Flux 0 or π in the Hubbard model on a chain with triangles, hexagons and four sites per cell

Spin-½ electrons move on an infinite one-dimensional lattice with sites A, B, C and D in each cell. Each cell's bonds, with the far end's cell offset in brackets, are of five types:
  α: A–C
  β: A–D
  γ: B–C
  δ: C–D
  ζ: A–B(1), B–A(1)
Coordination numbers are 4 for A, 3 for B and C, and 2 for D.

  H = −Σ_bonds t T_ij + Σ_sites U d_i,

with T_ij = Σ_σ (c†_iσ c_jσ + h.c.), n_i = n_i↑ + n_i↓ and d_i = n_i↑ n_i↓. Here t = 1 and U = 16. In a second model t has the opposite sign on C–D, in every cell. Which has the lower ground-state energy per site e, at n = 1/4, 1/2, 1, 5/4 and 3/2 electrons per site?

Bounds are rounded outwards (lower ones down, upper ones up). Gaps come from the printed numbers.

Only the product of signs around a ring matters. The mean diagonal element of the k-th power of the matrix −t_ij sums closed walks of k steps. For k = 2 to 5 it is 3, −1.5, 16 and −15 in the first model, and 3, 1.5, 16 and 15 in the second, so rings of three sites tell them apart.

Lower bounds come from Anderson's argument. In a symmetry-averaged state equivalent terms have equal means, so one cell of H − μ Σ n_i has the same mean as any cluster operator h with the same total coefficient for each type of term. That mean is at least the lowest level of h over all particle numbers, or the sum of these if several clusters share h. In the second model the symmetries may change signs of c, so within a type a hopping on a reversed bond counts with a minus sign. The coefficients are optimized on the sites A0 B0 C0 D0 (I) and A0 B1 C1 A2 (II), and then on A0 B0 C0 D0 A1 B1 C1 D1, in 3 s a point. Sites are named by position, so B1 is site B of cell 1. Upper bounds are from matrix-product states of bond dimension up to 56. The gap between the two is given relative to the energy that the upper bound gains over uncorrelated sites, filled at random so as to minimize just the on-site terms.

For the first model at n = 1, with sites numbered from 1 as listed, the coefficients on four sites, at μ = 7.76, round to
  h on I = −T_13 − T_14 − 0.37 T_23 − T_34 + 8.23 d_1 − 0.09 d_2 + 15.37 d_3 + 16 d_4 − 4.62 n_1 + 0.04 n_2 − 7.61 n_3 − 7.76 n_4.
  h on II = −0.63 T_23 − 2(T_12 + T_24)/2 + 7.77(d_1 + d_4)/2 + 16.09 d_2 + 0.63 d_3 − 3.14(n_1 + n_4)/2 − 7.8 n_2 − 0.15 n_3.
With 0, 1, 2, … electrons the lowest levels are about 0.00, −9.14, −16.51, −20.497, −20.502, −20.506, −16.93, −9.43, −0.39 on I; 0.00, −8.15, −10.29, −11.61, −11.778, −11.27, −9.21, −6.34, 2.31 on II. The proved minima give e ≥ [−20.5065 − 11.7782 + 7.76 × 4]/4 ≥ −0.312. A separate certificate, not shown, has less rounded coefficients, and its own minima over all particle numbers give −0.311.

For the second, the coefficients on four sites, at μ = 8.24, round to
  h on I = −T_13 − T_14 − 0.37 T_23 + T_34 + 8.23 d_1 − 0.09 d_2 + 15.37 d_3 + 16 d_4 − 3.6 n_1 + 0.05 n_2 − 7.76 n_3 − 8.24 n_4.
  h on II = −0.63 T_23 − 2(T_12 + T_24)/2 + 7.77(d_1 + d_4)/2 + 16.09 d_2 + 0.63 d_3 − 4.64(n_1 + n_4)/2 − 8.29 n_2 − 0.48 n_3.
The levels are about 0.00, −9.04, −16.54, −20.106, −20.102, −20.097, −16.11, −8.73, 0.41 on I; 0.00, −8.65, −11.52, −13.59, −14.098, −13.93, −12.61, −10.48, −2.33 on II. The proved minima give e ≥ [−20.1065 − 14.0983 + 8.24 × 4]/4 ≥ −0.312. A separate certificate with less rounded coefficients gives −0.311.

The table's other lower bounds, including all those on 8 sites, come from separate certificates that are not shown. Unless stated otherwise, what follows uses the better lower bound in each row.
n | model | lower bound, 4 sites | lower bound, 8 sites | upper bound | uncorrelated sites | gap
1/4 | first | −0.756 | −0.726 | −0.631 | 0 | 15%
1/4 | second | −0.615 | −0.637 | −0.519 | 0 | 18%
1/2 | first | −1.151 | −1.020 | −0.891 | 0 | 14%
1/2 | second | −0.939 | −0.918 | −0.778 | 0 | 18%
1 | first | −0.311 | −0.348 | −0.201 | 0 | 55%
1 | second | −0.311 | −0.348 | −0.201 | 0 | 55%
5/4 | first | 3.101 | 3.155 | 3.291 | 4.000 | 19%
5/4 | second | 3.000 | 3.110 | 3.230 | 4.000 | 16%
3/2 | first | 7.061 | 7.082 | 7.222 | 8.000 | 18%
3/2 | second | 6.849 | 6.980 | 7.109 | 8.000 | 14%

The second energy minus the first lies, at
  n = 1/4: between −0.615 + 0.631 = 0.016 and −0.519 + 0.726 = 0.207, so the first model is lower.
  n = 1/2: between −0.918 + 0.891 = −0.027 and −0.778 + 1.020 = 0.242, so these bounds do not decide. The trial energies differ by 0.113.
  n = 1: between −0.311 + 0.201 = −0.11 and −0.201 + 0.311 = 0.11, so these bounds do not decide. The energies are in fact equal: up to signs of c the second model reverses every t, and so does particle–hole conjugation.
  n = 5/4: between 3.110 − 3.291 = −0.181 and 3.230 − 3.155 = 0.075, so these bounds do not decide. The trial energies differ by −0.061.
  n = 3/2: between 6.980 − 7.222 = −0.242 and 7.109 − 7.082 = 0.027, so these bounds do not decide. The trial energies differ by −0.113.
The 4-site bounds already decide n = 1/4.